Handy–Bessis bounds for a superconducting island with Josephson energy −5 cos φ + 0.6 cos 2φ + 2 cos 4φ

A superconducting island has H = 4n² + V in units of its charging energy e²/2C, with V = −5 cos φ + 0.6 cos 2φ + 2 cos 4φ. The phase φ has period 2π, and n = −i d/dφ counts Cooper pairs, with no cut-off. Bound the lowest level, E₀.

Bounds, including derived ones, are rounded outwards (lower ones down, upper ones up). Widths come from the printed numbers.

The lowest state has no node, so cₜ = ∫ψ cos tφ dφ are the moments of a positive measure. For a test function h, (H − E)h = R with
  R = −4h″ + (−5 cos φ + 0.6 cos 2φ + 2 cos 4φ − E)h.
At E = E₀, ∫Rψ dφ = 0. Taking h = cos tφ gives
  cₜ₊₄ + 0.3cₜ₊₂ − 2.5cₜ₊₁ + [4t² − E]cₜ − 2.5cₜ₋₁ + 0.3cₜ₋₂ + cₜ₋₄ = 0
With c₀ = 1, in terms of E, c₁, c₂ and c₃,
  c₄ = 0.5E + 2.5c₁ − 0.3c₂
  c₅ = 2.5 − 4.3c₁ + Ec₁ + 2.5c₂ − 1.3c₃
  c₆ = −0.3 − 0.15E + 1.75c₁ − 16.91c₂ + Ec₂ + 2.5c₃
  c₇ = −0.75 + 1.25E + 6.24c₁ − 0.3Ec₁ + c₂ − 35.61c₃ + Ec₃
  c₈ = 5.34 − 31.955E + 0.5E² − 171.275c₁ + 5Ec₁ + 30.223c₂ − 0.6Ec₂ − 1.5c₃

Their Toeplitz matrix must be positive. Where that fails, some h has R > 0, which the integral above forbids at E₀. At E = −2.8,
  h = 22 + 10 cos φ + cos 2φ − cos 4φ
  h″ = −10 cos φ − 4 cos 2φ + 16 cos 4φ
  R = 35.9 − 41.5 cos φ + 7.7 cos 2φ + 13 cos 3φ − 22.5 cos 4φ + 12.5 cos 5φ + 0.7 cos 6φ − cos 8φ
R is positive, with minimum 3.7 at φ ≈ ±1.53. As h > 0 too, the local energy E + R/h exceeds E, and E₀ > −2.8 (Barta).
At E = −2.12,
  h = 11320 + 9100 cos φ + 800 cos 2φ − 280 cos 3φ − 360 cos 4φ − 100 cos 5φ − cos 6φ
  h″ = −9100 cos φ − 3200 cos 2φ + 2520 cos 3φ + 5760 cos 4φ + 2500 cos 5φ + 36 cos 6φ
  R = 1128.4 − 642 cos φ − 71 cos 2φ + 26.4 cos 3φ + 26.5 cos 4φ − 293.5 cos 5φ + 795.88 cos 6φ − 307.5 cos 7φ − 360.3 cos 8φ − 100 cos 9φ − cos 10φ
R is positive, with minimum 34 at φ ≈ ±0.695. Also h > 0, so E₀ > −2.12.
At E = −1,
  h = −30 − 30 cos φ − 3 cos 2φ + cos 3φ + cos 4φ
  h″ = 30 cos φ + 12 cos 2φ − 9 cos 3φ − 16 cos 4φ
  R = 45.1 − 0.2 cos φ + 0.8 cos 2φ + 3 cos 3φ + 1.6 cos 4φ − 32.2 cos 5φ − 2.7 cos 6φ + cos 7φ + cos 8φ
R is positive, with minimum 7.4 at φ ≈ ±1.23. Here h < 0, so the local energy E + R/h is below E, and E₀ < −1.
At E = −2.01,
  h = −10720 − 9000 cos φ − 814 cos 2φ + 275 cos 3φ + 340 cos 4φ + 100 cos 5φ + cos 6φ
  h″ = 9000 cos φ + 3256 cos 2φ − 2475 cos 3φ − 5440 cos 4φ − 2500 cos 5φ − 36 cos 6φ
  R = 1048.6 − 697.5 cos φ + 9.36 cos 2φ − 32.25 cos 3φ − 178 cos 4φ + 431 cos 5φ − 815.99 cos 6φ + 302.5 cos 7φ + 340.3 cos 8φ + 100 cos 9φ + cos 10φ
R is positive, with minimum 21 at φ ≈ ±0.319. Here h < 0, so the local energy E + R/h is below E, and E₀ < −2.01.
The table has the best bounds found as more moments are used, each with an exactly checked h. Diagonalization guides the search for E. The interval's width is relative to the first excitation energy, E₁ − E₀ ≈ 5.18.

moments up to | largest parity block | E₀ | width | seconds
harmonic 4 | 3 | [−5.7, 7.7] | 2.6 | 0.02
harmonic 6 | 4 | [−4.1, 0.1] | 0.81 | 0.02
harmonic 8 | 5 | [−2.57, −1.3] | 0.25 | 0.03
harmonic 10 | 6 | [−2.100, −2.026] | 0.014 | 0.03
harmonic 12 | 7 | [−2.069, −2.057] | 0.0023 | 0.03
harmonic 14 | 8 | [−2.06304, −2.06270] | 6.6×10⁻⁵ | 0.04
harmonic 16 | 9 | [−2.062886, −2.062850] | 6.9×10⁻⁶ | 0.05
harmonic 20 | 11 | [−2.06286803, −2.06286796] | 1.4×10⁻⁸ | 0.1

E₀ is concave in the coefficient of cos φ in V, with slope ⟨cos φ⟩. The same method gives E₀ ≥ −2.1906667 at −5.2 and E₀ ≥ −1.9368262 at −4.8. The chords to E₀ ≤ −2.06286796 at −5 put ⟨cos φ⟩ in [0.6302, 0.6390], and diagonalization gives 0.6347.

Perturbation theory about the free island multiplies its lowest state by 1 + h₁ + h₂ + …, with
  h₁ = (200 cos φ − 6 cos 2φ − 5 cos 4φ)/160
  h₂ = (−216000 cos φ + 365400 cos 2φ − 92000 cos 3φ + 324 cos 4φ − 24480 cos 5φ + 600 cos 6φ + 225 cos 8φ)/1843200
Its partial sums, of the terms as rounded, compare with the best bounds on E₀ as follows.

order | energy term | sum | (sum − nearer bound)/(E₁ − E₀)
0 and 1 | 0 | 0 | 0.40
2 | −1267/400 ≈ −3.168 | −3.168 | −0.21
3 | 9027/25600 ≈ 0.353 | −2.815 | −0.15
4 | ≈ 2.083 | −0.732 | 0.26
5 | ≈ −0.649 | −1.381 | 0.13
6 | ≈ −2.904 | −4.285 | −0.43

Let E* be the lowest level for V = −2.5 cos φ + 0.6 cos 2φ + 2 cos 4φ. With test functions h,
  R = −4h″ + (−2.5 cos φ + 0.6 cos 2φ + 2 cos 4φ − E)h
  cₜ₊₄ + 0.3cₜ₊₂ − 1.25cₜ₊₁ + [4t² − E]cₜ − 1.25cₜ₋₁ + 0.3cₜ₋₂ + cₜ₋₄ = 0
  c₄ = 0.5E + 1.25c₁ − 0.3c₂
  c₅ = 1.25 − 4.3c₁ + Ec₁ + 1.25c₂ − 1.3c₃
  c₆ = −0.3 − 0.15E + 0.875c₁ − 16.91c₂ + Ec₂ + 1.25c₃
At E = −0.72,
  h = 1910000 + 970000 cos φ + 2000 cos 2φ − 37000 cos 3φ − 60000 cos 4φ − 10000 cos 5φ + cos 6φ
  h″ = −970000 cos φ − 8000 cos 2φ + 333000 cos 3φ + 960000 cos 4φ + 250000 cos 5φ − 36 cos 6φ
  R = 103300 + 33800 cos φ − 2809 cos 2φ − 28140 cos 3φ − 3849.7 cos 4φ + 26698.75 cos 5φ − 3355.28 cos 6φ − 40001.25 cos 7φ − 59999.7 cos 8φ − 10000 cos 9φ + cos 10φ
R is positive, with minimum 16000 at φ = 0. Also h > 0, so E* > −0.72.
At E = −0.62,
  h = −1900000 − 970000 cos φ − 3000 cos 2φ + 36000 cos 3φ + 60000 cos 4φ + 10000 cos 5φ − cos 6φ
  h″ = 970000 cos φ + 12000 cos 2φ − 324000 cos 3φ − 960000 cos 4φ − 250000 cos 5φ + 36 cos 6φ
  R = 93600 + 38150 cos φ − 7361 cos 2φ − 10930 cos 3φ + 18799.7 cos 4φ − 27998.75 cos 5φ + 2355.38 cos 6φ + 39001.25 cos 7φ + 59999.7 cos 8φ + 10000 cos 9φ − cos 10φ
R is positive, with minimum 17000 at φ ≈ ±1.21. Here h < 0, so the local energy E + R/h is below E, and E* < −0.62.
Moments up to harmonic 20 put E* in [−0.66803707, −0.66803702], and E* − E₀ in [1.39483089, 1.39483101].